The vorticity at which a superconducting disc nucleates in a non-uniform field

The linearized Ginzburg–Landau operator H = (−i∇ − A)² − 16r² acts on the continuum disc r < 1, with ∂ψ/∂r = 0 at r = 1. The field is B = 8r², so A_φ = 2r³. Which angular factor e^(imφ) has the lowest level E, and what is E?

Bounds are rounded outwards (lower ones down, upper ones up). Gaps come from the printed numbers.

The enclosed flux is Φ = 2r⁴ quanta, and sector m has the potential (m − Φ)²/r² − 16r². Since 0 ≤ Φ ≤ 2, any m < 0 or m > 2 has a higher potential everywhere than the nearer of those two, and can't be lowest. Put x = r² and write the radial function as r^|m| f(x). For f > 0 obeying the boundary conditions, a sector's lowest level lies within the range of Hf/f (Barta). When its numerator and denominator are expanded in x^j(1 − x)^(n − j), with n the larger degree, Hf/f is a weighted mean of the ratios of their coefficients. Numerical solutions suggest separating the sectors at −7.84.

m = 1: Hf = −4x f″ − 8f′ − (20x − 4x³)f, with f′(1) = −½f(1).
  f = 13 + 14x − 8x² − 6x³ + 3x⁴, f′ = 14 − 16x − 18x² + 12x³,
  Hf/f = (−112 − 68x + 8x² − 28x³ + 176x⁴ − 92x⁵ − 24x⁶ + 12x⁷)/(13 + 14x − 8x² − 6x³ + 3x⁴).
The ratios are −112/13 ≈ −8.62, −852/105 ≈ −8.11, −2752/349 ≈ −7.89, −4928/619 ≈ −7.96, −5136/634 ≈ −8.10, −3024/376 ≈ −8.04, −944/120 ≈ −7.87, −128/16 ≈ −8.00, all below −7.84.

m = 0: Hf = −4x f″ − 4f′ − (16x − 4x³)f, with f′(1) = 0.
  f = 12 + 23x − 11x³ − x⁴ + 4x⁵ − x⁶, f′ = 23 − 33x² − 4x³ + 20x⁴ − 6x⁵,
  Hf/f = (−92 − 192x + 28x² + 112x³ − 132x⁴ + 160x⁵ − 108x⁶ + 12x⁷ + 16x⁸ − 4x⁹)/(12 + 23x − 11x³ − x⁴ + 4x⁵ − x⁶).
The ratios are −92/12 ≈ −7.67, −1020/131 ≈ −7.79, −4820/616 ≈ −7.82, −12796/1641 ≈ −7.80, −21216/2733 ≈ −7.76, −22872/2956 ≈ −7.74, −16048/2081 ≈ −7.71, −7092/922 ≈ −7.69, −1800/234 ≈ −7.69, −200/26 ≈ −7.69, all above −7.84.

m = 2: Hf = −4x f″ − 12f′ − (24x − 4x³)f, with f′(1) = −f(1).
  f = 3 − x², f′ = −2x,
  Hf/f = (−40x + 36x³ − 4x⁵)/(3 − x²).
The ratios are 0/3 ≈ 0.00, −40/15 ≈ −2.67, −160/29 ≈ −5.52, −204/27 ≈ −7.56, −88/12 ≈ −7.33, −8/2 ≈ −4.00, all above −7.84.

So the ground state has m = 1. Polynomials fitted to flatten Hf/f about the numerical energies, checked exactly, for it and for m = 0, which lies about 0.272 higher:
degree | E ≥ | E ≤ | m = 0 level ≥ | ≤ | E's gap/splitting | seconds
3 | −8.6 | −7.3 | −8.2 | −7.1 | 4.8 | 0.01
4 | −8.037 | −7.965 | −7.762 | −7.693 | 0.26 | 0.01
6 | −8.0009 | −7.9991 | −7.72865 | −7.72781 | 0.0066 | 0.02
8 | −8.000013 | −7.999988 | −7.7282328 | −7.7282265 | 9.2e-5 | 0.03
11 | −8.000000015 | −7.999999985 | −7.728229691 | −7.728229652 | 1.1e-7 | 0.06

The candidate sectors' lowest levels are about −7.728 (m = 0), −8.000 (m = 1) and −5.638 (m = 2).

The lowest sector as B is scaled:
factor | m | lower | upper
0.3 | 0 | −8.9957 | −8.9956
0.55 | 0 | −8.6933 | −8.6932
0.85 | 0 | −8.1071 | −8.1070
1 | 1 | −8.0001 | −7.9999
1.1 | 1 | −7.9357 | −7.9356